Casimir inequalities for a spin-½ Heisenberg strip with two sites, one square and four pentagons per cell

Each cell n ∈ ℤ has spins aₙ and bₙ of length ½ (ħ = 1), and

H = Σₙ [aₙ·aₙ₊₁ + aₙ·bₙ₊₁ + bₙ·aₙ₊₂ + 2 bₙ·bₙ₊₂].

Bound the ground-state energy per cell, e, in exact rationals by adding angular momenta.

Bounds and percentage ranges are rounded outwards (lower ends down, upper ends up), but a fraction's decimal after ≈ is rounded to the nearest. The gap and percentages come from the printed bounds.

Averaged over n, let x = ⟨aₙ·aₙ₊₁⟩, y = ⟨aₙ·bₙ₊₁ + bₙ·aₙ₊₂⟩/2 and z = ⟨bₙ·bₙ₊₂⟩, so that e = x + 2y + 2z. A block here is two groups of spins, with one coupling inside each and one between them. The pairs in a group of total length A add up to [A(A + 1) − Σs(s + 1)]/2, and groups of lengths A ≥ B have a scalar product in [−B(A + 1), AB]. A block's lowest level, averaged over its images under the lattice's symmetries, is a linear inequality on the means, and a linear program combines these.

Single bonds give x ≥ −3/4, y ≥ −3/4 and z ≥ −3/4, so e ≥ −3/4 − 3/2 − 3/2 = −15/4 = −3.75.

Blocks of three spins:
- a₂·(a₁ + a₃) ≥ −½×(1 + 1), so x ≥ −1/2 (the last optimum had −3/4).
- b₂·(a₁ + a₄) ≥ −½×(1 + 1), so y ≥ −1/2 (was −3/4).
- b₃·(b₁ + b₅) ≥ −½×(1 + 1), so z ≥ −1/2 (was −3/4).
Then e = x + 2y + 2z ≥ −1/2 − 1 − 1 = −5/2 = −2.5. An optimal point is x = −1/2, y = −1/2, z = −1/2.

Blocks of four spins:
- a₂·(a₁ + a₃ + b₃) ≥ −½×(3/2 + 1), so 2x + y ≥ −5/4 (was −3/2).
- a₃·(b₁ + a₂ + b₄) ≥ −½×(3/2 + 1), so x + 2y ≥ −5/4 (was −3/2).
- b₃·(b₁ + a₂ + b₅) ≥ −½×(3/2 + 1), so y + 2z ≥ −5/4 (was −3/2).
Then e = (1/3)(2x + y) + (1/3)(x + 2y) + (y + 2z) ≥ −5/12 − 5/12 − 5/4 = −25/12 ≈ −2.0833. An optimal point is x = −5/12, y = −5/12, z = −5/12.

Blocks of five spins:
- b₃·(b₁ + a₂ + a₅ + b₅) ≥ −½×(2 + 1), so y + z ≥ −3/4 (was −5/6).
Then e = (1/2)(2x + y) + (y + z) + (1/2)(y + 2z) ≥ −5/8 − 3/4 − 5/8 = −2. An optimal point is x = −1/2, y = −1/4, z = −1/2. Such blocks of six gain nothing in x, y and z alone.

Bring in the uncoupled p = ⟨aₙ·bₙ + bₙ·aₙ₊₁⟩/2 and q = ⟨aₙ·aₙ₊₂⟩, which must cancel in the end:
- With a₂ + a₃ of length 0 or 1, (a₂ + a₃)·(a₁ + b₁ + b₃ + a₄) + 3 a₂·a₃ is at least 0 − 9/4 = −9/4 or −3 + 3/4 = −9/4, so 5x + 2y + 2p + 2q ≥ −9/4.
- With b₁ + a₃ of length 0 or 1, −2 a₁·(b₁ + a₃) + b₁·a₃ is at least 0 − 3/4 = −3/4 or −1 + 1/4 = −3/4, so y − 2p − 2q ≥ −3/4.
Then e = (1/5)(5x + 2y + 2p + 2q) + (4/5)(y + z) + (3/5)(y + 2z) + (1/5)(y − 2p − 2q) ≥ −9/20 − 3/5 − 3/4 − 3/20 = −39/20 = −1.95. An optimal point is x = −9/20, y = −1/4, z = −1/2, p = 3/40, q = 7/40.

Bring in the uncoupled r = ⟨aₙ·bₙ₊₃ + bₙ·aₙ₊₄⟩/2 and t = ⟨bₙ·bₙ₊₄⟩, which must cancel in the end:
- With a₁ + a₂ of length 0 or 1, −2 b₁·(a₁ + a₂) + a₁·a₂ is at least 0 − 3/4 = −3/4 or −1 + 1/4 = −3/4, so x − 4p ≥ −3/4.
- With b₁ + a₂ + b₅ of length ½ or 3/2, 3 b₃·(b₁ + a₂ + b₅) + b₁·a₂ + b₁·b₅ + a₂·b₅ is at least −9/4 − 3/4 = −3 or −15/4 + 3/4 = −3, so 3y + 6z + p + r + t ≥ −3.
- With a₃ + b₄ of length 0 or 1, −2 a₁·(a₃ + b₄) + a₃·b₄ is at least 0 − 3/4 = −3/4 or −1 + 1/4 = −3/4, so y − 2q − 2r ≥ −3/4.
- b₁·b₅ ≤ ½×½, so t ≤ 1/4.
Then e = (2/11)(5x + 2y + 2p + 2q) + (1/11)(x − 4p) + (10/11)(y + z) + (2/11)(3y + 6z + p + r + t) + (1/11)(y − 2p − 2q) + (1/11)(y − 2q − 2r) − (2/11)t ≥ −9/22 − 3/44 − 15/22 − 6/11 − 3/44 − 3/44 − 1/22 = −83/44 ≈ −1.8864. An optimal point is x = −17/44, y = −47/132, z = −13/33, p = 1/11, q = 7/66, r = 1/11, t = 1/4.

All two-group blocks of up to six among nine consecutive spins (ordered a₁, b₁, a₂, …), with 12 unknowns, give e ≥ −1.7262 from 10 inequalities, a separate certificate that is not printed. The uncoupled p, q, r and t were picked with hindsight, by trying subsets of the means in this program's certificate.

From above, take products of blocks in which two groups at full length are coupled to their least total spin. The projection theorem gives the moments, and a bond between blocks has their product. Periods of 1, 2, 3 and 4 cells were searched.
- Single spins, repeated every three cells: point a₁, b₁, b₃ up and a₂, b₂, a₃ down. Then x = (−2×1/4 + 1/4)/3 = −1/12, y = −1/4 and z = (1/4 − 2×1/4)/3 = −1/12, so e ≤ −3/4 = −0.75.
- Pairs, repeated every four cells: couple a₁ with a₂ to a singlet, so that ⟨a₁·a₂⟩ = −3/4; likewise b₁ with b₃; likewise b₂ with b₄; likewise a₃ with a₄. Then x = (−2×3/4 + 2×0)/4 = −3/8, y = 0 and z = (−2×3/4 + 2×0)/4 = −3/8, so e ≤ −9/8 = −1.125.
- Up to four spins, repeated every four cells: couple a₁ with a₂ to a singlet, so that ⟨a₁·a₂⟩ = −3/4; likewise b₁ with b₃; couple b₂ + a₃ (spin 1) with a₄ + b₄ (spin 1) to a singlet, so that, for example, ⟨b₂·a₄⟩ = −1/2. Then x = (−3/4 + 2×0 − 1/2)/4 = −5/16, y = (6×0 − 2×1/2)/8 = −1/8 and z = (−3/4 − 1/2 + 2×0)/4 = −5/16, so e ≤ −19/16 = −1.1875.

Numerically, locally translation-invariant density matrices on 10 spins certify e ≥ −1.553 (0.6 s for the best cluster tried), and a matrix-product state of bond dimension 32 certifies e ≤ −1.421 (2 s). The gap between the rational bounds −1.7262 (from all two-group blocks) and −19/16 is 0.539, about 38% of |e| ≈ 1.421. By the numerical bounds, the rational lower bound's own error is 32 to 57% of that gap.

The matrix-product state has x = −0.381, y = −0.112, z = −0.408, p = 0.059, q = 0.117, r = 0.043 and t = 0.161 (uncertified). Its excess over −83/44, which includes its own error, is the sum of each inequality's slack times its multiplier:

inequality | slack | multiplier | product
5x + 2y + 2p + 2q ≥ −9/4 | 0.473 | 2/11 | 0.086
x − 4p ≥ −3/4 | 0.133 | 1/11 | 0.012
y + z ≥ −3/4 | 0.230 | 10/11 | 0.209
3y + 6z + p + r + t ≥ −3 | 0.479 | 2/11 | 0.087
y − 2p − 2q ≥ −3/4 | 0.286 | 1/11 | 0.026
y − 2q − 2r ≥ −3/4 | 0.318 | 1/11 | 0.029
t ≤ 1/4 | 0.089 | 2/11 | 0.016

These products, from the rounded means, add up to 0.465.

With coupling J on the z bonds, e = x + 2y + Jz. Keep to coupled pairs. Other blocks then matter too:
- a₃·(b₁ + a₂ + a₄ + b₄) ≥ −½×(2 + 1), so x + y ≥ −3/4.

J | optimal x, y, z | e ≥
0 to 1 | −1/4, −1/2, −1/4 | −5/4 − (1/4)J
1 to 4 | −1/2, −1/4, −1/2 | −1 − (1/2)J